Two proposed lower bounds for 3 electrons (2 up, 1 down) in a 3D trap

In the 3D continuum and in oscillator units, 3 electrons (2 up, 1 down) have H = Σ (pᵢ² + rᵢ²)/2 + Σ 3/(2rᵢⱼ), with three pairs. E is the lowest energy.
Test these claims.
(a) Add a neutralizing ball of radius 2.3. The field's energy is positive, so Σ 1/rᵢⱼ ≥ 0.9·3²/2.3 − Σ rᵢⱼ²/(2·2.3³), and E ≥ 3/2 + 4·√(1 − 4.5/2.3³) + 12.15/2.3.
(b) Use 1/r ≥ 3/(2·2.3) − r²/(2·2.3³). Each electron's 2 partners reduce its spring constant by 3/2.3³, and the terms rᵢ·rⱼ average to zero, so E ≥ (11/2)·√(1 − 3/2.3³) + 6.75/2.3.

Final and intermediate bounds are rounded outwards (lower ones down, upper ones up) unless marked otherwise, with their coefficients rounded in the safe direction. The gap comes from the printed bounds.

1. A determinant. Fill the unit oscillator's orbitals, labelled by Cartesian quanta: (0,0,0) (1,0,0) for spin up; (0,0,0) for spin down. The pair distribution follows from the form factors ⟨a|e^(ik·r)|b⟩, quoted without e^(−x/2), where x = k²/2. Each mode contributes the Laguerre polynomial Lₙ(y) on the diagonal, and the squared modulus (m!/n!)y^(n−m)[Lₘ^(n−m)(y)]² between m < n quanta, with y half the square of that component of k. The squared form factors between different orbitals average to x/3 for (0,0,0)(1,0,0).
Averaged over directions, the square of the diagonal form factors' sum is 9 − 2x + x²/5.
Exchange removes the sum of all squared moduli, 2 + x²/5 (spin up) and 1 (spin down).
Halving the rest, Σ⟨e^(ik·rᵢⱼ)⟩ = (3 − x)e^(−x). By Fourier transformation, xʲe^(−x) adds to ⟨rˢ⟩ the Gaussian's value times (−s/2)(1 − s/2)…(j − 1 − s/2).
In Σ⟨1/rᵢⱼ⟩ the powers of x count as 1, 1/2 times √(2/π), which gives (3 − 1/2)·√(2/π) ≤ 1.9948.
No particle can lose a quantum, so the centre of mass is in its ground state, and the relative motion has the oscillator energy 1 + 3 = 4, half of it kinetic.

2. The upper bound. Stretching only the relative coordinates by t gives ⟨H⟩ ≤ 3/2 + 2/t² + 2t² + 2.9922/t. At t = 1.17, E ≤ 8.257.

3. A bound that holds. 1/r is convex in r², so 1/r ≥ 3/(2d) − r²/(2d³) for any d > 0, which leaves a solvable oscillator. The sum of rᵢⱼ² is the particle number times the sum of squared distances from the centre of mass, so only the relative modes soften, to a frequency Ω. Here Ω² = 1 − 4.5/d³ and the constant is 6.75/d. Filling shells, the relative modes give at least 4Ω. At and near the optimized d:
d = 2: Ω = √(1 − 4.5/2³) ≥ 0.6614 and E ≥ 3/2 + 4·0.6614 + 6.75/2 ≥ 7.520
d = 2.3: Ω = √(1 − 4.5/2.3³) ≥ 0.7938 and E ≥ 3/2 + 4·0.7938 + 6.75/2.3 ≥ 7.609
d = 2.8: Ω = √(1 − 4.5/2.8³) ≥ 0.8916 and E ≥ 3/2 + 4·0.8916 + 6.75/2.8 ≥ 7.477

4. The claims.
(a) comes to 9.957 (rounded down), and is false: the trial state lies at least 1.7 below it. The field's energy includes each electron's own, which has to be made finite by smearing and then subtracted. With balls, that takes off at least 0.9·3^(4/3)/2.3.
(b) comes to about 7.709, which the bounds here don't decide. The argument fails. Σ rᵢ·rⱼ over pairs can be as low as −Σ rᵢ²/2, which replaces 2 by 3 for the relative modes.

Result: 7.609 ≤ E ≤ 8.257. The gap is 23.5% of the trial energy's rise above the free level, 8.257 − 11/2 = 2.757.